Particular solutions in a convex pentagon

The vertices are A(0, 0), B(4, 0), C(8, 1), D(2, 4) and E(0, 2), anticlockwise. Enclose the lowest eigenvalues of the continuum −∇² with hard walls.

Bounds are rounded outwards (lower ones down, upper ones up), and the relative error ε is rounded up.

In polar coordinates about a corner, with θ = 0 on the next side and continuous across the polygon, write [ν] = J_ν(1.12r) sin νθ. If ν is a multiple of 180°/angle, this vanishes on both adjacent sides. The sum u of the terms below solves −∇²u = 1.12²u exactly, and is fitted to be small on the walls. Every fit starts from an accurate finite-element estimate of the level.

corner | angle | terms | r, θ at (2.5, 1.5) | value there
A | 90° | −2.17[2] + 1.12[4] | 2.915, 31.0° | −0.762
B | 165.96° | 0.67[1.085] − 1.25[2.169] + 0.97[3.254] + 1.85[4.338] − 1.94[5.423] | 2.121, 121.0° | 0.861
C | 40.60° | −2.07[4.433] | 5.523, 21.4° | −0.774
D | 108.43° | 2.03[1.660] − 0.88[3.320] + 0.8[4.980] | 2.550, 56.3° | 1.019
E | 135° | 1.25[4/3] − 0.31[8/3] − 0.38[4] − 0.71[16/3] | 2.550, 78.7° | 0.651

side | u at its midpoint, corner by corner | proved bound on its size along the side
AB | −0.216 − 0.140 + 0.350 = −0.006 | 0.021
BC | 0.1934 + 0.1695 − 0.3546 = 0.0083 | 0.014
CD | 0.8385 − 0.3901 − 0.4530 = −0.0046 | 0.014
DE | −0.8167 + 0.7956 + 0.0195 = −0.0016 | 0.0064
EA | −0.3873 + 0.3509 + 0.0365 = 0.0001 | 0.0081

On the disc of radius 1.5 about (2.5, 1.5), the angular mean of u is 0.995 J₀(1.12r), whose square integrates to 0.995²π×1.5²(J₀² + J₁²), with J₀ = 0.410 and J₁ = 0.577 at the rim. So ‖u‖ ≥ 1.87. Then ε = (wall maximum)√area/‖u‖ ≤ 0.021√19/1.87 ≤ 0.049, and Moler–Payne puts a level between 1.12²/(1 ± ε), in [1.19, 1.32]. It is λ₁, since finite elements prove λ₂ ≥ 2.33. Longer sums, with the wavenumber refitted, give:

terms | relative error ε | lower | upper | time
16 | 0.017 | 1.230 | 1.273 | 0.2 s
24 | 0.00035 | 1.25133 | 1.25222 | 0.2 s
32 | 6.5×10⁻⁵ | 1.25169 | 1.25186 | 0.2 s
40 | 4.2×10⁻⁶ | 1.251768 | 1.251779 | 0.3 s
48 | 5.4×10⁻⁷ | 1.2517726 | 1.2517740 | 0.4 s

With one corner left out and all 32 terms placed at the others, ε is 0.021 without B (ν = 1.085), 0.020 without E (ν = 4/3), 0.0077 without D (ν = 1.660), 0.00013 without A (ν = 2) and 9.6×10⁻⁵ without C (ν = 4.433).

Higher levels are enclosed in the same way, and numbered by finite-element bounds on their neighbours.

level | the one before ≤ | the next ≥ | ε, 48 terms | enclosure
2 | 1.26 | 3.49 | 6.2×10⁻⁷ | 2.3556677 to 2.3556708
3 | 2.36 | 3.92 | 1.1×10⁻⁶ | 3.5343353 to 3.5343432
4 | 3.54 | 5.19 | 1.8×10⁻⁶ | 3.973697 to 3.973713